Ground-state bootstrap of two capacitively coupled Josephson junctions

Superconducting islands 1 and 2 and the ground, 0, are joined by the junctions 1–2 and 2–0. A junction of the default area, 1, has capacitance C and Josephson energy 1, in units of e²/2C. A further capacitance C joins each of 1–0 and 2–0. H = 4nᵀc⁻¹n + V, where c is the capacitance matrix in units of C, nⱼ = −i ∂/∂φⱼ counts Cooper pairs, with no cut-off, and
  V = −cos φ₂ − cos(φ₁ − φ₂).
Bound the ground energy E₀ on both sides.

Bounds, including derived ones, are rounded outwards (lower ones down, upper ones up). Gaps and growth factors come from the printed numbers.

Here c = [2, −1; −1, 3], so the charging energy is 2.4n₁² + 1.6n₁n₂ + 1.6n₂². The ground state is invariant under (φ₁, φ₂) → (−φ₁, −φ₂). For an angle θ, write i[H, θ] = 2κm with [θ, m] = i, and V′ = i[m, V]. The stationarity of m sin tθ is the recursion 2κt⟨m cos tθ m⟩ = ⟨V′ sin tθ⟩ − ½κt³⟨cos tθ⟩. For instance, at t = 1:
  θ = φ₁ − φ₂: κ = 2.4, m = (2n₁ − n₂)/3, V′ = (−sin φ₂ + 3 sin(φ₁ − φ₂))/3
    ⟨m cos θ m⟩ = (15 + 5⟨cos φ₁⟩ − 36⟨cos(φ₁ − φ₂)⟩ − 5⟨cos(φ₁ − 2φ₂)⟩ − 15⟨cos(2φ₁ − 2φ₂)⟩)/144
  θ = φ₂: κ = 1.6, m = 0.5n₁ + n₂, V′ = sin φ₂ − 0.5 sin(φ₁ − φ₂)
    ⟨m cos θ m⟩ = (10 + 5⟨cos φ₁⟩ − 16⟨cos φ₂⟩ − 10⟨cos 2φ₂⟩ − 5⟨cos(φ₁ − 2φ₂)⟩)/64

For a real periodic F, H is the local energy ε = (H exp F)/exp F plus a positive form in the operators ∂ⱼ − ∂ⱼF. Take
  F = 0.4 cos φ₂ + 0.3 cos(φ₁ − φ₂)
  ∂₁F = −0.3 sin(φ₁ − φ₂)
  ∂₂F = −0.4 sin φ₂ + 0.3 sin(φ₁ − φ₂)
  ε = −0.236 − 0.096 cos φ₁ − 0.36 cos φ₂ − 0.28 cos(φ₁ − φ₂) + 0.128 cos 2φ₂ + 0.096 cos(φ₁ − 2φ₂) + 0.108 cos(2φ₁ − 2φ₂)
A sum of squares proves ε ≥ −0.82, so E₀ ≥ −0.82. With more harmonics,
  F = 0.05 cos φ₁ + 0.5 cos φ₂ + 0.36 cos(φ₁ − φ₂) − 0.02 cos 2φ₂ − 0.01 cos(φ₁ − 2φ₂) − 0.01 cos(2φ₁ − 2φ₂)
  ε = −0.36056 − 0.0256 cos φ₁ − 0.18528 cos φ₂ + 0.00236 cos 2φ₁ + 0.03152 cos(φ₁ + φ₂) − 0.12672 cos(φ₁ − φ₂) + 0.0724 cos 2φ₂ + 0.0368 cos(2φ₁ − φ₂) − 0.0016 cos(φ₁ + 2φ₂) + 0.0912 cos(φ₁ − 2φ₂) − 0.032 cos 3φ₂ + 0.05912 cos(2φ₁ − 2φ₂) − 0.02352 cos(φ₁ − 3φ₂) + 0.00128 cos 4φ₂ − 0.0016 cos(3φ₁ − 2φ₂) − 0.01952 cos(2φ₁ − 3φ₂) + 0.00096 cos(φ₁ − 4φ₂) − 0.01728 cos(3φ₁ − 3φ₂) + 0.00092 cos(2φ₁ − 4φ₂) + 0.00064 cos(3φ₁ − 4φ₂) + 0.00048 cos(4φ₁ − 4φ₂)
Now ε ≥ −0.61, so E₀ ≥ −0.61.

At level L, an operator O combines products of up to L of V's exponentials, and of up to L − 1 with one nⱼ. Every state has ⟨O†O⟩ ≥ 0, and the ground state is stationary and has ⟨O†[H, O]⟩ ≥ 0 too. The least and greatest ⟨H⟩ that they allow bound E₀, by exactly checked semidefinite duals. The gap is from the lower bound to the best trial energy, relative to the energy gained from V, −E₀ ≈ 0.474.

L | operators | lower, from ⟨O†O⟩ alone | lower | upper | gap | seconds
1 | 7 | −0.695 | −0.564 | none | 0.19 | 0.07
2 | 23 | −0.489 | −0.4748 | 0.206 | 0.0027 | 0.1
3 | 51 | −0.47443 | −0.4735361 | −0.064 | 5.9×10⁻⁶ | 0.8

Trial states give E₀ ≤ −0.326 (a product state) and E₀ ≤ −0.4735333 (all |nⱼ| ≤ 15). The bootstrap's upper bound can't pass about −0.21, the ground energy with n shifted by (0.5, 0), whose commutators are the same. With constraints left out at level 2:

restriction | lower | distance from the best trial energy grows by
no exponential multiplies an nⱼ | −0.489 | ×12
only multiples of one term's angle | −0.4777 | ×3.3
no product of two exponentials | −0.498 | ×19
no new operator uses φ₁ − φ₂ | −0.510 | ×29
no new operator uses φ₂ | −0.528 | ×43

The constraints bound other means too. The last two columns are uncertified.

mean of | certified at level 2, with ⟨H⟩ ≤ the trial energy | an optimum of ⟨O†O⟩ ≥ 0 at level 1 | product state
cos(φ₁ − φ₂) | [0.366, 0.395] | 0.50 | 0.12
cos φ₂ | [0.482, 0.514] | 0.58 | 0.54
n₁² | [0.073, 0.087] | 0.085 | 0.024
n₁n₂ | [−0.075, −0.064] | −0.063 | 0 within 10⁻⁴
n₂² | [0.191, 0.213] | 0.17 | 0.17

O = −sin φ₂ − 0.2 sin(φ₁ − φ₂) has zero mean, ⟨O[H, O]⟩ ≤ 0.876 and ⟨O²⟩ ≥ 0.448, so E₁ − E₀ ≤ 1.956 (diagonalization gives 1.694). Second-order perturbation theory gives −0.5208, which is provably too low. The harmonic approximation min V + ½Σω, with min V ≈ −2 and ω ≈ 1.487, 2.406, gives −0.0535, which is provably too high.